Tsirelson's bound for a Bell operator with 6 + 4 observables

Hermitian operators Aᵢ on one system and Bⱼ on another all square to 1. Let E₀ be the least mean of H over all such operators and all states. Does the bound for numbers ±1 still hold?
  (a) H = A₁(2B₁ + B₂ + B₃ + 2B₄) + A₂(B₁ + B₂ + B₄) + A₃(B₁ − B₄) + A₄(2B₂ + 2B₄) + A₅(B₂ − B₄) + A₆(2B₃ − 2B₄)
  (b) H = A₁(2B₁ + B₂ + B₃ + 2B₄) + A₂(B₁ − 2B₂ + B₄) + A₃(B₁ − B₄) + A₄(B₂ + 2B₄) + A₅(2B₂ + 2B₄) + A₆(2B₃ − B₄)
  (c) H = A₁(B₁ + B₂ + 2B₃ + 2B₄) + A₂(2B₁ + B₂ + 2B₄) + A₃(B₁ − B₄) + A₄(2B₂ − 2B₄) + A₅(B₂ + 2B₄) + A₆(2B₃ − B₄)

Bounds are rounded outwards (lower ones down, upper ones up). Percentages come from the rounded numbers as printed.

(a) Write H = Σ AᵢCᵢ. With numbers ±1, the best A's give −Σ|Cᵢ|, and B₁ = 1 loses nothing. The signs of the B's give Σ|Cᵢ| = 13 for ++++, 11 for +++−, 15 for ++−+, 5 for ++−−, 7 for +−++, 11 for +−+−, 9 for +−−+, 9 for +−−−. So classically H ≥ −15.

For operators, with braces for anticommutators,
  C₁² = 10 + 2{B₁, B₂} + 2{B₁, B₃} + 4{B₁, B₄} + {B₂, B₃} + 2{B₂, B₄} + 2{B₃, B₄}
  C₂² = 3 + {B₁, B₂} + {B₁, B₄} + {B₂, B₄}
  C₃² = 2 − {B₁, B₄}
  C₄² = 8 + 4{B₂, B₄}
  C₅² = 2 − {B₂, B₄}
  C₆² = 8 − 4{B₃, B₄}
Weights are chosen roughly in proportion to 1/√⟨Cᵢ²⟩ at a numerical minimum of ⟨H⟩. The anticommutators cancel or fit into squares: W = C₁² + 2C₂² + 4C₃² + C₄² + 6C₅² + C₆² = 52 + 4{B₁, B₂} + 2{B₁, B₃} + 2{B₁, B₄} + {B₂, B₃} + 2{B₂, B₄} − 2{B₃, B₄} = 71 − [(1/2)(−2B₁ − B₂ + 2B₃ + 2B₄)² + 5(B₁ − B₂)² + (−B₂ + B₄)² + (1/2)B₂²] ≤ 71. As ⟨AᵢCᵢ⟩² ≤ ⟨Cᵢ²⟩, Cauchy–Schwarz gives ⟨H⟩² ≤ (1 + 1/2 + 1/4 + 1 + 1/6 + 1)·71 = 3337/12, and E₀ ≥ −16.6759.

In a singlet, spin components along unit vectors a and b have the mean product −a·b, so an Aᵢ along Cᵢ gives minus its length. With Pauli matrices Z and X, take B₁ = Z, B₂ = Z, B₃ = (1/2)Z + (√3/2)X, B₄ = (1/2)Z − (√3/2)X. Then
  C₁ = (9/2)Z − (√3/2)X, of length √21
  C₂ = (5/2)Z − (√3/2)X, of length √7
  C₃ = (1/2)Z + (√3/2)X, of length 1
  C₄ = 3Z − √3 X, of length 2√3
  C₅ = (1/2)Z + (√3/2)X, of length 1
  C₆ = 2√3 X, of length 2√3
and ⟨H⟩ = −2 − 4√3 − √7 − √21 ≤ −16.1565, which breaks the classical bound.

Hence −16.6759 ≤ E₀ ≤ −16.1565, a gap of 45% of the trial state's violation of the classical bound (16.1565 − 15 = 1.1565).

(b) The signs of the B's give Σ|Cᵢ| = 14 for ++++, 10 for +++−, 14 for ++−+, 6 for ++−−, 10 for +−++, 14 for +−+−, 10 for +−−+, 14 for +−−−. So classically H ≥ −14.

For operators,
  C₁² = 10 + 2{B₁, B₂} + 2{B₁, B₃} + 4{B₁, B₄} + {B₂, B₃} + 2{B₂, B₄} + 2{B₃, B₄}
  C₂² = 6 − 2{B₁, B₂} + {B₁, B₄} − 2{B₂, B₄}
  C₃² = 2 − {B₁, B₄}
  C₄² = 5 + 2{B₂, B₄}
  C₅² = 8 + 4{B₂, B₄}
  C₆² = 5 − 2{B₃, B₄}
Then W = 2C₁² + 4C₂² + 6C₃² + 3C₄² + 2C₅² + 3C₆² = 102 − 4{B₁, B₂} + 4{B₁, B₃} + 6{B₁, B₄} + 2{B₂, B₃} + 10{B₂, B₄} − 2{B₃, B₄} = 134 − [(−2B₁ − B₂ + 2B₃ + B₄)² + 2(B₁ + B₂ − 2B₄)² + 5(B₂ − B₄)²] ≤ 134. So ⟨H⟩² ≤ (1/2 + 1/4 + 1/6 + 1/3 + 1/2 + 1/3)·134 = 1675/6, and E₀ ≥ −16.7083.

Take B₁ = Z, B₂ = X, B₃ = (12/13)Z − (5/13)X, B₄ = (5/13)Z + (12/13)X. Then
  C₁ = (48/13)Z + (32/13)X, of length 16√13/13
  C₂ = (18/13)Z − (14/13)X, of length 2√130/13
  C₃ = (8/13)Z − (12/13)X, of length 4√13/13
  C₄ = (10/13)Z + (37/13)X, of length √1469/13
  C₅ = (10/13)Z + (50/13)X, of length 10√26/13
  C₆ = (19/13)Z − (22/13)X, of length √5
and ⟨H⟩ ≤ −16.4077, which breaks the classical bound.

Hence −16.7083 ≤ E₀ ≤ −16.4077, a gap of 12% of the trial state's violation of the classical bound (16.4077 − 14 = 2.4077).

(c) The signs of the B's give Σ|Cᵢ| = 15 for ++++, 13 for +++−, 13 for ++−+, 11 for ++−−, 13 for +−++, 9 for +−+−, 11 for +−−+, 11 for +−−−. So classically H ≥ −15.

For operators,
  C₁² = 10 + {B₁, B₂} + 2{B₁, B₃} + 2{B₁, B₄} + 2{B₂, B₃} + 2{B₂, B₄} + 4{B₃, B₄}
  C₂² = 9 + 2{B₁, B₂} + 4{B₁, B₄} + 2{B₂, B₄}
  C₃² = 2 − {B₁, B₄}
  C₄² = 8 − 4{B₂, B₄}
  C₅² = 5 + 2{B₂, B₄}
  C₆² = 5 − 2{B₃, B₄}
Then W = C₁² + C₂² + 5C₃² + 2C₄² + 2C₅² + 2C₆² = 65 + 3{B₁, B₂} + 2{B₁, B₃} + {B₁, B₄} + 2{B₂, B₃} = 81 − [(−B₁ + B₄)² + (−B₁ − B₂ + 2B₃)² + 4(B₁ − B₂)²] ≤ 81. So ⟨H⟩² ≤ (1 + 1 + 1/5 + 1/2 + 1/2 + 1/2)·81 = 2997/10, and E₀ ≥ −17.3119.

Take B₁ = Z, B₂ = Z, B₃ = Z, B₄ = (1/2)Z + (√3/2)X. Then
  C₁ = 5Z + √3 X, of length 2√7
  C₂ = 4Z + √3 X, of length √19
  C₃ = (1/2)Z − (√3/2)X, of length 1
  C₄ = Z − √3 X, of length 2
  C₅ = 2Z + √3 X, of length √7
  C₆ = (3/2)Z − (√3/2)X, of length √3
and ⟨H⟩ = −3 − √3 − 3√7 − √19 ≤ −17.0282, which breaks the classical bound.

Hence −17.3119 ≤ E₀ ≤ −17.0282, a gap of 14% of the trial state's violation of the classical bound (17.0282 − 15 = 2.0282).